Certifying the spin gap of a C₁₂H₁₂ non-Kekulé diradical with one pentagon in the Hubbard model

The molecule is C₁₂H₁₂, with the SMILES [CH2]C=CC1=CC(=CC([CH2])=C)C=C1. Its 12 carbons, numbered in that order, have one π orbital each, and the 12 bonds are 1–2–…–9, 11–12, 4–12, 6–11 and 8–10. The Hamiltonian is H = −t Σ hᵢⱼ + U Σ nᵢ↑nᵢ↓, where hᵢⱼ = Σσ (c†ᵢσ cⱼσ + h.c.) hops along a bond. Here t = 1 and U = 3, so energies are in units of t.

For 12 π electrons in this finite lattice model, E(S) is the lowest energy with total spin S. Which spin lies lowest, and by how much?

Bounds are rounded outwards (lower ones down, upper ones up). Gaps and ratios come from the rounded numbers.

The Hückel levels are −2.275, −1.815, −1.462, −0.908, −0.667, 0 (twice), 0.316, 1.267, 1.520, 1.949 and 2.076, so 12 free electrons leave an open shell, with two in the two orbitals at 0. That level is spanned by |1⟩ − |3⟩ + |5⟩ − |7⟩ + |9⟩ and |1⟩ − |3⟩ + |5⟩ − |7⟩ + |10⟩. The odd ring on atoms 4, 5, 6, 11 and 12 puts the graph outside Lieb's theorem. The table has the first four of the seven possible spins.

S | multiplets | free electrons | E(S) ≤ (Lanczos vector)
0 | 226,512 | −14.25 | −7.729
1 | 382,239 | −14.25 | −7.822
2 | 196,625 | −13.27 | −7.372
3 | 44,044 | −11.10 | −6.084

The trial states suggest Δ = E(0) − E(1) ≈ 0.093, but a positive lower bound on Δ needs a lower bound on E(0) above −7.822. We minimize ⟨H⟩ over moments for which ⟨A†B⟩ is a positive semidefinite matrix, and verify the dual solution in interval arithmetic. The sector enters as ⟨A†Z⟩ = 0 for Z = Σnᵢ − 12 and the total Sᶻ − S and S⁺, which annihilate a multiplet's top state. Moments are averaged over the symmetry (9↔10). Rung 0 draws A and B from 1, cᵢσ, nᵢ, nᵢ↑nᵢ↓, cᵢ↑cᵢ↓ and the spins Sᵢ, and each later rung adds a family, all together with adjoints, spin-rotated images and i ↔ j.

rung | added | moments | seconds | E(0) ≥ | E(1) ≥ | Δ ≥ | Δ ≤
0 | – | 413 and 758 | 0.8 | −14.190 | −14.189 | −6.368 | 6.460
1 | nᵢ↓cᵢ↑ on the 12 atoms | 580 and 1092 | 1.3 | −8.948 | −8.724 | −1.126 | 0.995
2 | Sᶻᵢcⱼ↑ + S⁻ᵢcⱼ↓ on the 12 bonds | 1190 and 2352 | 10 | −8.297 | −8.204 | −0.475 | 0.475
3 | c†ⱼ↓cᵢ↑cᵢ↓ on the 12 bonds | 2136 and 4297 | 39 | −8.282 | −8.188 | −0.460 | 0.459

No rung proves Δ > 0: the last leaves 0.553 between the bounds on E(0), which is 5.9 times the expected gap. The differences of each rung's two lower bounds, −0.224, −0.093 and −0.094 from rung 1 on, are only estimates, and rungs 1, 2 and 3 have the sign opposite to the trial states'.

Fixing Sᶻ = 0 alone could never prove this order, since the triplet has such a component too. At rung 1 the bound with no condition on the spin is −8.948, against −8.948 for S = 0.

Some uncertified moments at rung 3, beside the symmetry-averaged trial states', are:

moment | S = 0, optimum | S = 0, trial | S = 1, optimum | S = 1, trial
⟨Sᶻ₁⟩ | 0.000 | 0.000 | 0.116 | 0.138
⟨Sᶻ₂⟩ | 0.000 | 0.000 | −0.028 | −0.060
⟨Sᶻ₃⟩ | 0.000 | 0.000 | 0.103 | 0.146
⟨Sᶻ₄⟩ | 0.000 | 0.000 | −0.015 | −0.070
⟨Sᶻ₅⟩ | 0.000 | 0.000 | 0.156 | 0.206
⟨Sᶻ₆⟩ | 0.000 | 0.000 | −0.025 | −0.087
⟨Sᶻ₇⟩ | 0.000 | 0.000 | 0.139 | 0.185
⟨Sᶻ₈⟩ | 0.000 | 0.000 | −0.074 | −0.113
⟨h₁₂⟩ | 1.306 | 1.296 | 1.300 | 1.383
⟨h₂₃⟩ | 1.027 | 1.006 | 1.027 | 0.911
⟨h₃₄⟩ | 1.047 | 0.945 | 1.043 | 1.136
⟨h₄₅⟩ | 1.011 | 1.177 | 0.973 | 0.969
⟨h₄,₁₂⟩ | 0.823 | 0.707 | 0.851 | 0.692
⟨h₅₆⟩ | 0.951 | 0.675 | 0.960 | 0.981
⟨h₆₇⟩ | 1.113 | 1.337 | 1.071 | 1.146
⟨h₆,₁₁⟩ | 0.821 | 0.755 | 0.845 | 0.684
electrons per orbital at −0.908 | 1.777 | 1.744 | 1.756 | 1.740
electrons per orbital at −0.667 | 1.708 | 1.746 | 1.647 | 1.770
electrons per orbital at 0.000 | 0.997 | 0.993 | 0.994 | 1.000
electrons per orbital at 0.316 | 0.364 | 0.361 | 0.436 | 0.325

For other values of U the first rungs give these lower bounds on Δ.

U | E(1) ≤ | E(0) ≤ | difference | rung 1 | rung 2
1 | −11.664 | −11.594 | 0.070 | −0.365 | −0.155
2 | −9.521 | −9.430 | 0.091 | −0.785 | −0.333
4 | −6.522 | −6.435 | 0.087 | −1.331 | −0.551
8 | −3.729 | −3.672 | 0.057 | −1.363 | −0.504
16 | −1.942 | −1.912 | 0.030 | −0.912 | −0.292